Li²⁺ in a spherical cavity with a harmonic potential: hypervirial bounds

In atomic units, H = −½∇² − 3/r + ½r² acts in the 3D continuum region r < 1, with ψ = 0 at r = 1. Use moments of the density to locate E, the lowest level with ℓ = 1, and its force on the wall at r = R = 1, meaning −∂E/∂R at fixed potential. Levels are counted within that sector.

Bounds, including intermediate ones, are rounded outwards (lower ones down, upper ones up), and the e at which the search starts is rounded down. Gaps come from the printed numbers.

With r = x and e = 2E, u = r × (radial function) obeys −u″ + Qu = eu, where Q = 2/x² − 6/x + x². Let ∫u² dx = 1 and w = u′(1)². For g(0) = 0, the commutator with g∂ + ∂g gives ⟨Dg⟩ = g(1)w, where Dg = ½g‴ + 2(e − Q)g′ − Q′g. So
  g = x: w = 2e + 6⟨1/x⟩ − 4⟨x²⟩
  g = x²: w = 4e⟨x⟩ − 4⟨1/x⟩ + 18 − 6⟨x³⟩
  g = x³: w = 6e⟨x²⟩ − 5 + 30⟨x⟩ − 8⟨x⁴⟩
  g = x⁴: w = 8e⟨x³⟩ + 42⟨x²⟩ − 10⟨x⁵⟩
  g = x⁵: w = 10e⟨x⁴⟩ + 14⟨x²⟩ + 54⟨x³⟩ − 12⟨x⁶⟩
  g = x⁶: w = 12e⟨x⁵⟩ + 40⟨x³⟩ + 66⟨x⁴⟩ − 14⟨x⁷⟩
  g = x⁷: w = 14e⟨x⁶⟩ + 81⟨x⁴⟩ + 78⟨x⁵⟩ − 16⟨x⁸⟩
If Dg > 0 inside and g(1) ≤ 0, the two sides have opposite signs, so no level has that e. Dg is linear in e, so checking two energies excludes all between. The windows below are placed knowing the levels, from local-energy bounds.

The term ½r² is at least 0. Removing the wall at r = 1 lowers every level, to the Coulomb level n = 1 + 1 = 2, so E ≥ −3²/(2·2²) = −1.125. The search therefore starts at e = −3.

g = x − 2x² + x³ has g(1) = 0 and
  x·Dg = e(2x − 8x² + 6x³) + 14 − 41x + 30x² − 4x³ + 12x⁴ − 8x⁵.
At e = −3 that is 14 − 47x + 54x² − 22x³ + 12x⁴ − 8x⁵, which stays above 1.4 on 0 < x < 1, coming closest near x = 0.62.
At e = 0 that is 14 − 41x + 30x² − 4x³ + 12x⁴ − 8x⁵, which stays above 0.13 on 0 < x < 1, coming closest near x = 0.67.
This excludes −3 ≤ e ≤ 0.

g = x − 4x³ + 3x⁴ has g(1) = 0 and
  x·Dg = e(2x − 24x³ + 24x⁴) + 6 + 20x − 120x² + 122x³ + 32x⁵ − 30x⁶.
At e = 0 that is 6 + 20x − 120x² + 122x³ + 32x⁵ − 30x⁶, which stays above 1.7 on 0 < x < 1, coming closest near x = 0.53.
At e = 2 that is 6 + 24x − 120x² + 74x³ + 48x⁴ + 32x⁵ − 30x⁶, which stays above 0.35 on 0 < x < 1, coming closest near x = 0.57.
This excludes 0 ≤ e ≤ 2.

g = 2x + 3x² − 16x³ + 21x⁵ − 10x⁶ has g(1) = 0 and
  x·Dg = e(4x + 12x² − 96x³ + 210x⁵ − 120x⁶) + 134x − 480x² + 286x³ + 716x⁴ − 532x⁵ − 252x⁷ + 140x⁸.
At e = 2 that is 142x − 456x² + 94x³ + 716x⁴ − 112x⁵ − 240x⁶ − 252x⁷ + 140x⁸, which stays above 9.5x on 0 < x < 1, coming closest near x = 0.49.
At e = 4 that is 150x − 432x² − 98x³ + 716x⁴ + 308x⁵ − 480x⁶ − 252x⁷ + 140x⁸, which stays above 0.24x on 0 < x < 1, coming closest near x = 0.52.
This excludes 2 ≤ e ≤ 4.

g = 2x + 2x² − 177x³ + 754x⁴ − 1236x⁵ + 894x⁶ − 239x⁷ has g(1) = 0 and
  x·Dg = e(4x + 8x² − 1062x³ + 6032x⁴ − 12360x⁵ + 10728x⁶ − 3346x⁷) + 4 + 921x − 5310x² + 14356x³ − 30996x⁴ + 41061x⁵ − 26182x⁶ + 14832x⁷ − 12516x⁸ + 3824x⁹.
At e = 20 that is 4 + 1001x − 5150x² − 6884x³ + 89644x⁴ − 206139x⁵ + 188378x⁶ − 52088x⁷ − 12516x⁸ + 3824x⁹, which stays above 1 on 0 < x < 1, coming closest near x = 0.36.
At e = 23 that is 4 + 1013x − 5126x² − 10070x³ + 107740x⁴ − 243219x⁵ + 220562x⁶ − 62126x⁷ − 12516x⁸ + 3824x⁹, which stays above 0.64 on 0 < x < 1, coming closest near x = 0.73.
This excludes 20 ≤ e ≤ 23.

Local-energy bounds show that the lowest level is the only one between e = 4 and 20, with the next Δ ≈ 36.6 higher. For each degree of g, linear programs extend chains of excluded windows inwards from those two values until the steps become small, each aimed part of the way to the known level and checked exactly. On what is left, any g with g(1) = 1 puts w between the extremes of Dg.
degree | new windows | e ≥ | e ≤ | gap/Δ | w ≥ | w ≤ | seconds
4 | 0 | 4 | 20 | 0.44 | 18 | 53 | 0.06
6 | 1 | 4 | 20 | 0.44 | 19 | 52 | 0.1
8 | 20 | 8.7 | 10.1 | 0.038 | 28.1 | 30.9 | 0.5
10 | 22 | 8.9970 | 9.0041 | 1.9e-4 | 28.702 | 28.717 | 0.7
12 | 14 | 8.9994 | 9.0017 | 6.3e-5 | 28.7070 | 28.7118 | 0.7
The best of these give 4.4997 ≤ E ≤ 4.5009, and the force w/(2R³) = w/2 lies between 14.3535 and 14.3559.

The eigenfunction has e ≈ 9.00, ⟨1/x⟩ ≈ 2.009, ⟨x⟩ ≈ 0.5568 and ⟨x²⟩ ≈ 0.3366 (uncertified), so the first relation reads w ≈ 18.00 + 12.05 − 1.35 ≈ 28.7.